A waveguide of width 2 with two bulges

x | 0 | 3 | 7 | 9 | 15 | 21 | 25 | 29
ceiling | 2 | 2 | 4 | 3 | 2 | 2 | 4 | 1
floor | 0 | 1 | 0 | −1 | 0 | 1 | 0 | −1

Two hard walls run straight between these heights, and level beyond them. Bound the eigenvalues λₙ of −∇² below the continuum.

Bounds are rounded outwards (lower ones down, upper ones up), and all levels with the potential V are rounded down. Gaps and percentages come from the printed numbers.

The continuum's edge is π²/4 = 2.467401. A cross-section of width w costs at least V = π²/w², so the lowest level of −f″ + Vf is a lower bound. Trial states f(x) times the local transverse ground state instead see W = V + (π²(a² + ab + b²)/3 + (a − b)²/4)/w², where a and b are the floor's and ceiling's slopes. So every level of −f″ + Wf is an upper bound (Born–Huang).

x | w | a, b | Ww²
0 to 3 | 2 to 1 | 1/3, 0 | 28π²/27 + 1/36 = 10.26
3 to 7 | 1 to 4 | −1/4, 1/2 | 17π²/16 + 9/64 = 10.63
7 to 9 | 4 | −1/2, −1/2 | 5π²/4 = 12.34
9 to 15 | 4 to 2 | 1/6, −1/6 | 109π²/108 + 1/36 = 9.989
15 to 21 | 2 to 1 | 1/6, 0 | 109π²/108 + 1/144 = 9.968
21 to 25 | 1 to 4 | −1/4, 1/2 | 17π²/16 + 9/64 = 10.63
25 to 29 | 4 to 2 | −1/4, −3/4 | 61π²/48 + 1/16 = 12.61

At the energy edge − κ², the solution that decays on the left starts with f′/f = κ. By Sturm, a level lies lower exactly if f has a node or ends with f′/f < −κ. In unit steps, integrate with each step's least V at κ = 1.4, and with its largest W at κ = 1.2. The integration carries unrounded values.

to x | w there | least V | f′/f | largest W | f′/f
1 | 5/3 | 2.467 | 1.400 | 3.695 | 1.614
2 | 4/3 | 3.553 | 1.734 | 5.773 | 2.170
3 | 1 | 5.552 | 2.239 | 10.263 | 3.037
4 | 7/4 | 3.223 | 1.667 | 10.627 | 3.098
5 | 5/2 | 1.579 | 1.098 | 3.470 | 1.609
6 | 13/4 | 0.934 | 0.750 | 1.700 | 0.930
7 | 4 | 0.617 | 0.496 | 1.006 | 0.469
8 | 4 | 0.617 | 0.407 | 0.771 | 0.125
9 | 4 | 0.617 | 0.368 | 0.771 | −0.137
10 | 11/3 | 0.617 | 0.350 | 0.743 | −0.534
11 | 10/3 | 0.734 | 0.423 | 0.899 | −1.509
12 | 3 | 0.888 | 0.554 | 1.110 | node
13 | 8/3 | 1.097 | 0.716 | 1.405 | –
14 | 7/3 | 1.388 | 0.900 | 1.835 | –
15 | 2 | 1.813 | 1.115 | 2.497 | –
16 | 11/6 | 2.467 | 1.381 | 2.966 | –
17 | 5/3 | 2.936 | 1.550 | 3.588 | –
18 | 3/2 | 3.553 | 1.739 | 4.430 | –
19 | 4/3 | 4.386 | 1.965 | 5.607 | –
20 | 7/6 | 5.552 | 2.243 | 7.323 | –
21 | 1 | 7.251 | 2.595 | 9.968 | –
22 | 7/4 | 3.223 | 1.675 | 10.627 | –
23 | 5/2 | 1.579 | 1.099 | 3.470 | –
24 | 13/4 | 0.934 | 0.750 | 1.700 | –
25 | 4 | 0.617 | 0.496 | 1.006 | –
26 | 7/2 | 0.617 | 0.407 | 1.029 | –
27 | 3 | 0.806 | 0.495 | 1.401 | –
28 | 5/2 | 1.097 | 0.699 | 2.017 | –
29 | 2 | 1.579 | 0.986 | 3.151 | –

The first ends above −1.4 with no node, so no level is below 0.5074. The second has a node, so λ₁ ≤ 1.028. These and finer steps give these levels, where with V only the first is a bound:

step | levels with V | with W
1 | 0.7759, 0.9383, 1.162, 1.605, 1.609, 2.089, 2.291 | 0.9738, 1.469, 1.476, 2.014, 2.4262
1/4 | 0.8094, 1.030, 1.241, 1.716, 1.773, 2.232, 2.4546 | 0.9193, 1.282, 1.356, 1.854, 2.149, 2.4064
1/32 | 0.8208, 1.063, 1.267, 1.752, 1.828, 2.279 | 0.9058, 1.238, 1.327, 1.814, 2.079, 2.356

Cutting off a lead 1.5 widths down with a Robin wall of coefficient κ leaves a tail that costs at least its threshold minus κ². So λₙ is at least the smaller of that and the cut region's n-th level, which finite elements bound by Lehmann–Goerisch. The same functions, with tails that decay at the rate κ, give upper bounds. Binding is the edge minus the upper bound.

n | κ | lower | upper | binding/edge | gap/binding
1 | 1.259 | 0.879510 | 0.879511 | 64.4% | 6.3×10⁻⁵%
2 | 1.129 | 1.19115 | 1.19116 | 51.7% | 0.00078%
3 | 1.083 | 1.29267 | 1.29268 | 47.6% | 0.00085%
4 | 0.833 | 1.77327 | 1.77328 | 28.1% | 0.0014%
5 | 0.6937 | 1.98606 | 1.98607 | 19.5% | 0.0021%
6 | 0.3885 | 2.31642 | 2.31643 | 6.12% | 0.0066%

Neumann cuts at x = 0 and 29 leave level 7 at or above 2.630, so exactly six levels lie below the edge. Of the binding energies of the first six, in steps of 1/32, V gives 104%, 110%, 102%, 103%, 133% and 125%, and W gives 98%, 96%, 97%, 94%, 81% and 74%.